Where Temple's bound loses for ¹A₁′, ³A₁′ and ³E′ in LiH₃⁴⁺ (centred triangle, R = 2.5 bohr)

Two electrons move in the continuum around fixed nuclei: H(1), H(2) and H(3) form an equilateral triangle, at a distance R from Li at its centre, where R = 2.5. In atomic units Ĥ = h₁ + h₂ + 1/r₁₂, with h = −∇²/2 − 3/r_Li − 1/r_H(1) − 1/r_H(2) − 1/r_H(3). Energies omit the nuclear repulsion, 3·3/2.5 + 3·1/4.33 ≈ 4.293. The point group is D3h, with Li at (0, 0, 0), H(1) at (2.50, 0, 0), H(2) at (−1.25, 2.17, 0) and H(3) at (−1.25, −2.17, 0). In each of the sectors ¹A₁′ (totally symmetric), ³A₁′ and ³E′ (transforming like x), the levels are E₀ ≤ E₁ ≤ …, with each multiplet counted once. How is a trial function's residual spread over kinetic energy, and what does weighting it gain?

Bounds are rounded outwards (lower ones and ρ down, upper ones up), and gaps and percentages come from the printed numbers. Gaps, w and w·m are rounded up, and shares of ‖r‖² down.

Certified lower bounds on the levels of h include −5.710 (1a₁′), −2.418 (1e′), −2.379 (2a₁′), −1.777 (2e′), −1.640 (3a₁′), −1.420 (3e′) and −1.313 (4a₁′). Their sums bound the levels of Ĥ, as the repulsion is positive. Bazley's projection, 1/r₁₂ ≥ (Q r₁₂ Q)⁻¹ with Q spanned by the pairs of 39 orbitals, restores part of it:

sector | some low configurations without repulsion | Bazley's E₀ ≥ | Bazley's E₁ ≥
¹A₁′ | (1a₁′)² −11.420, 1a₁′ 2a₁′ −8.089, 1a₁′ 3a₁′ −7.350 | −9.839 | −7.512
³A₁′ | 1a₁′ 2a₁′ −8.089, 1a₁′ 3a₁′ −7.350, 1a₁′ 4a₁′ −7.023 | −7.571 | −6.905
³E′ | 1a₁′ 1e′ −8.128, 1a₁′ 2e′ −7.487, 1a₁′ 3e′ −7.130 | −7.556 | −7.009

For a normalized ψ of K symmetrized correlated Gaussians, λ = ⟨Ĥ⟩ is an upper bound and r = (Ĥ − λ)ψ is the residual. If λ < ρ ≤ E₁, then (Ĥ − E₀)(Ĥ − ρ) ≥ 0, which gives Temple's E₀ ≥ λ − ‖r‖²/(ρ − λ). Even with half its kinetic energy, h is certified to stay above −11.9. So with T the electrons' kinetic energy and any s > 0, Ĥ + c ≥ (T + s)/2 for c = 23.8 + s/2. Dividing the product by Ĥ + c discounts the residual's short wavelengths, and gives the weighted bound E₀ ≥ λ − μ(ρ + c)/(ρ − λ) for a certified μ ≥ 2⟨r|(T + s)⁻¹|r⟩. Both norms are rounded up far enough to cover the rounding of λ.

Both norms come from m(t) = ⟨r|exp(−tT)|r⟩, in which kinetic energies above about 1/t are damped: ‖r‖² = m(0), and μ must be at least 2∫exp(−st)m(t)dt over t > 0. That integrand is convex, so trapezoids overestimate it, and any μ ≥ Σ w·m will do. The weight w is exp(−st) times the lengths of the intervals beside t, with 2/s for the unbounded one. Each sector's first table has m for several bases, and that sum for the largest, all rounded up. Its second compares some smaller bases' gaps with their error, estimated by the height δ of their λ above the best one.

¹A₁′ has ρ = −7.512, s = 5 and c = 26.3:

t | m, K = 8 | m, K = 32 | m, K = 128 | w | w·m
0 | 12.2 | 1.69 | 0.318 | 2.00×10⁻⁷ | 6.36×10⁻⁸
2×10⁻⁷ | not computed | not computed | 0.0408 | 1.00×10⁻⁶ | 4.08×10⁻⁸
1×10⁻⁶ | not computed | not computed | 0.00615 | 4.80×10⁻⁶ | 2.96×10⁻⁸
5×10⁻⁶ | not computed | 0.281 | 0.00121 | 1.90×10⁻⁵ | 2.30×10⁻⁸
2×10⁻⁵ | not computed | 0.0954 | 0.000451 | 9.50×10⁻⁵ | 4.29×10⁻⁸
0.0001 | 4.39 | 0.0322 | 0.000139 | 0.000480 | 6.68×10⁻⁸
0.0005 | 1.26 | 0.00894 | 3.54×10⁻⁵ | 0.00190 | 6.73×10⁻⁸
0.002 | 0.382 | 0.00253 | 9.39×10⁻⁶ | 0.00941 | 8.84×10⁻⁸
0.01 | 0.0800 | 0.000580 | 2.04×10⁻⁶ | 0.0457 | 9.33×10⁻⁸
0.05 | 0.0115 | 9.86×10⁻⁵ | 3.16×10⁻⁷ | 0.148 | 4.68×10⁻⁸
0.2 | 0.00206 | 1.56×10⁻⁵ | 3.38×10⁻⁸ | 0.203 | 6.87×10⁻⁹

The sum is at most 5.70×10⁻⁷. With μ = 5.70×10⁻⁷ and λ = −9.68075885 the gap is 5.70×10⁻⁷·18.788/2.16875885 ≤ 0.00000494, against Temple's 0.318/2.16875885 ≤ 0.147. So E₀ ∈ [−9.68076379, −9.68075885].

K | λ | δ | ‖r‖² | μ | Temple gap/δ | weighted gap/δ
1 | −8.908 | 0.773 | 40.4 | 1.35 | 37 | 24
2 | −9.489 | 0.192 | 35.9 | 0.394 | 95 | 20
4 | −9.635 | 0.0458 | 23.0 | 0.106 | 237 | 20

³A₁′ has ρ = −6.905, s = 5 and c = 26.3:

t | m, K = 8 | m, K = 32 | m, K = 128 | w | w·m
0 | 11.8 | 2.26 | 0.407 | 1.00×10⁻⁶ | 4.07×10⁻⁷
1×10⁻⁶ | not computed | not computed | 0.0361 | 5.00×10⁻⁶ | 1.81×10⁻⁷
5×10⁻⁶ | not computed | not computed | 0.00713 | 1.90×10⁻⁵ | 1.36×10⁻⁷
2×10⁻⁵ | not computed | 0.384 | 0.00264 | 9.50×10⁻⁵ | 2.51×10⁻⁷
0.0001 | 6.15 | 0.112 | 0.000850 | 0.000480 | 4.08×10⁻⁷
0.0005 | 2.51 | 0.0338 | 0.000229 | 0.00190 | 4.36×10⁻⁷
0.002 | 0.669 | 0.00949 | 7.24×10⁻⁵ | 0.00941 | 6.82×10⁻⁷
0.01 | 0.183 | 0.00225 | 1.82×10⁻⁵ | 0.0457 | 8.32×10⁻⁷
0.05 | 0.0337 | 0.000437 | 3.65×10⁻⁶ | 0.148 | 5.41×10⁻⁷
0.2 | 0.00689 | 0.000101 | 5.73×10⁻⁷ | 0.203 | 1.17×10⁻⁷

The sum is at most 4.00×10⁻⁶. With μ = 4.00×10⁻⁶ and λ = −7.553541 the gap is 4.00×10⁻⁶·19.395/0.648541 ≤ 0.000120, against Temple's 0.407/0.648541 ≤ 0.628. So E₀ ∈ [−7.553661, −7.553541].

K | λ | δ | ‖r‖² | μ | Temple gap/δ | weighted gap/δ
2 | −7.379 | 0.175 | 24.7 | 0.305 | 298 | 71
4 | −7.504 | 0.0495 | 17.3 | 0.0871 | 583 | 57
8 | −7.538 | 0.0155 | 11.8 | 0.0300 | 1203 | 59

³E′ has ρ = −7.009, s = 5 and c = 26.3:

t | m, K = 8 | m, K = 32 | m, K = 128 | w | w·m
0 | 10.3 | 2.71 | 0.387 | 1.00×10⁻⁶ | 3.87×10⁻⁷
1×10⁻⁶ | not computed | not computed | 0.0422 | 5.00×10⁻⁶ | 2.11×10⁻⁷
5×10⁻⁶ | not computed | not computed | 0.0104 | 1.90×10⁻⁵ | 1.98×10⁻⁷
2×10⁻⁵ | not computed | 0.681 | 0.00354 | 9.50×10⁻⁵ | 3.37×10⁻⁷
0.0001 | not computed | 0.171 | 0.00124 | 0.000480 | 5.96×10⁻⁷
0.0005 | 2.09 | 0.0516 | 0.000479 | 0.00190 | 9.11×10⁻⁷
0.002 | 0.709 | 0.0201 | 0.000184 | 0.00941 | 1.74×10⁻⁶
0.01 | 0.254 | 0.00564 | 4.83×10⁻⁵ | 0.0457 | 2.21×10⁻⁶
0.05 | 0.0604 | 0.00108 | 1.06×10⁻⁵ | 0.148 | 1.57×10⁻⁶
0.2 | 0.00975 | 0.000262 | 1.89×10⁻⁶ | 0.203 | 3.84×10⁻⁷

The sum is at most 8.55×10⁻⁶. With μ = 8.55×10⁻⁶ and λ = −7.536891 the gap is 8.55×10⁻⁶·19.291/0.527891 ≤ 0.000313, against Temple's 0.387/0.527891 ≤ 0.734. So E₀ ∈ [−7.537204, −7.536891].

K | λ | δ | ‖r‖² | μ | Temple gap/δ | weighted gap/δ
2 | −7.320 | 0.217 | 23.2 | 0.333 | 344 | 95
4 | −7.457 | 0.0799 | 16.5 | 0.104 | 461 | 56
8 | −7.514 | 0.0229 | 10.3 | 0.0385 | 891 | 64

At most 2.72 m(t) of ‖r‖² can lie at kinetic energies T < 1/t, so the rest lies higher. That share is shown for the largest basis, using a lower bound on its ‖r‖². The table also gives the factors by which the error and the two norms fall as K grows, and the enclosure's width relative to the ionization energy (the ion's ground energy, from a separate trial function, less this level's upper bound: −5.700 + 9.680 = 3.980 for ¹A₁′, −5.700 + 7.553 = 1.853 for ³A₁′, −5.700 + 7.536 = 1.836 for ³E′).

sector | share of ‖r‖² | K | δ falls by | μ by | ‖r‖² by | width | seconds for the largest basis
¹A₁′ | 1 − 2.72·0.00615/0.316 ≥ 94% at T > 1000000 | 1 → 4 | 17 | 13 | 1.8 | 0.00012% | 57
³A₁′ | 1 − 2.72·0.0361/0.405 ≥ 75% at T > 1000000 | 2 → 8 | 11 | 10 | 2.1 | 0.0065% | 58
³E′ | 1 − 2.72·0.0422/0.386 ≥ 70% at T > 1000000 | 2 → 8 | 9.5 | 8.6 | 2.3 | 0.017% | 59